Ground state of 15 particles with the Coulomb repulsion 1/r on an open cylinder

15 identical classical particles lie on the cylinder ρ = 1, 0 ≤ z ≤ 2 (ρ is the distance from the z axis). Each of the 105 pairs adds v = 1/r, with r the straight-line distance. Enclose the lowest energy E₀ over all configurations.

Bounds are rounded outwards (lower ones down, upper ones up). Gaps come from the printed bounds, and shares of the gap are rounded so that they add up.

The tangent in r² at r = 2.07 gives v ≥ 0.72463 − 0.056372r² (rounded outwards). All points lie in a ball of squared radius 2, so Σ_pairs r² ≤ 450, and E₀ ≥ 50.7. A regular 15-gon at ρ = 1 has the distances 0.416, 0.813, 1.176, 1.486, 1.732, 1.902, 1.989. Unrounded, they give v = 2.405, 1.229, 0.8507, 0.6728, 0.5774, 0.5257, 0.5028, so E₀ ≤ 101.5.

The best of 600 numerical descents (point group C2v), with its particles grouped by place on the meridian, and with distances and energies from the unrounded positions:
particles | ρ | z | azimuths φ (°) | nearest r | Σv within
7 | 1 | 0 | 0 49 99 148 200 258 310 | 0.83 to 0.87 | 16.172
1 | 1 | 1 | 229 | 1.12 | 0
7 | 1 | 2 | 0 49 99 148 200 258 310 | 0.83 to 0.87 | 16.172
Pairs between rows add 4.417 (1 with 2), 20.453 (1 with 3), 4.417 (2 with 3). The total, verified and rounded up, gives E₀ ≤ 61.631.

Let K(x, x′) = Σ_m K_m(s, s′) cos m(φ − φ′), s being the place on the meridian. If each K_m is a positive semidefinite form in a few functions of s, then Σ_ij K, with i = j included, is a sum of squares. Subtracting it and sharing the one-body terms among the pairs gives E₀ ≥ 105 min [v − 2K(x, x′) + W(x) + W(x′)] with W = −K(x, x)/14. With functions adapted to the trial configuration above, a semidefinite program picks K at sampled positions, and the minimum is then bounded rigorously on small cells that cover all positions. Its dual, the relaxed optimum, is a pair distribution that no configuration need have. The table gives its (uncertified) particle count and mean z in zones cut midway between the rows above. Gaps are relative to 15a|v′(a)| = 17.8, with a = 0.841 the median nearest distance.
functions for m = 0, 1, … | relaxed optimum | lower bound | gap | seconds
3 2 1 | 7.5 at ≈0, 0.01 at 1, 7.49 at 2 | 55.88 | 32% | 6.6
4 3 2 2 | 6.51 at ≈0, 1.98 at 1, 6.51 at 2 | 59.81 | 10% | 6.7
5 4 4 3 3 2 | 6.73 at ≈0, 1.54 at 1, 6.73 at 2 | 61.500 | 0.74% | 7.9
7 6 6 6 5 4 4 2 | 6.61 at ≈0, 1.78 at 1, 6.61 at 2 | 61.573 | 0.33% | 10
10 8 8 8 8 7 6 6 5 4 3 | 6.67 at ≈0, 1.67 at 1, 6.66 at 2 | 61.581 | 0.28% | 6.9

A harmonic costs nothing on a thin ring where its own sum vanishes. On the trial's first row of 7, the unrounded angles give Σ_ij cos m(φ − φ′) = 0.06, 0.02, 0.02, 0.04, 0.2, 1.7, 42.69, 4.36, 0.25, 0.15 for m = 1 to 10. Of the best kernel's gap of 0.050 (with shares from unrounded values), 50% is the trial's Σ_ij K, led by m = 0 (21%), m = 1 (12%), m = 8 (10%) and m = 2 (4%). Passing from sampled positions to whole cells loses 5%, and the rest is pairs above the minimum.

The number n of particles with 0.5 < z < 1.5 is 1 in the trial and 1.67 in the best kernel's relaxed optimum. Once n is fixed, pairs with two, one or no particles there can have separate minima. For n = 1 a new kernel gives 14 × 0.578522 + 91 × 0.588005 ≥ 61.607. One more kernel is made for n = 0 and one for n = 2 to 15 together (31 s in all), and each n takes the best bound from any kernel, the earlier ones included:
n | E, at least
0 | 61.767
1 | 61.607
2 | 61.587
3 | 61.614
4 to 15 | 61.643
Bounds above 61.631 rule out all but n = 1 to 3 for a ground state. In all, 61.587 ≤ E₀ ≤ 61.631, a gap of 0.25% against the tangent's 61%.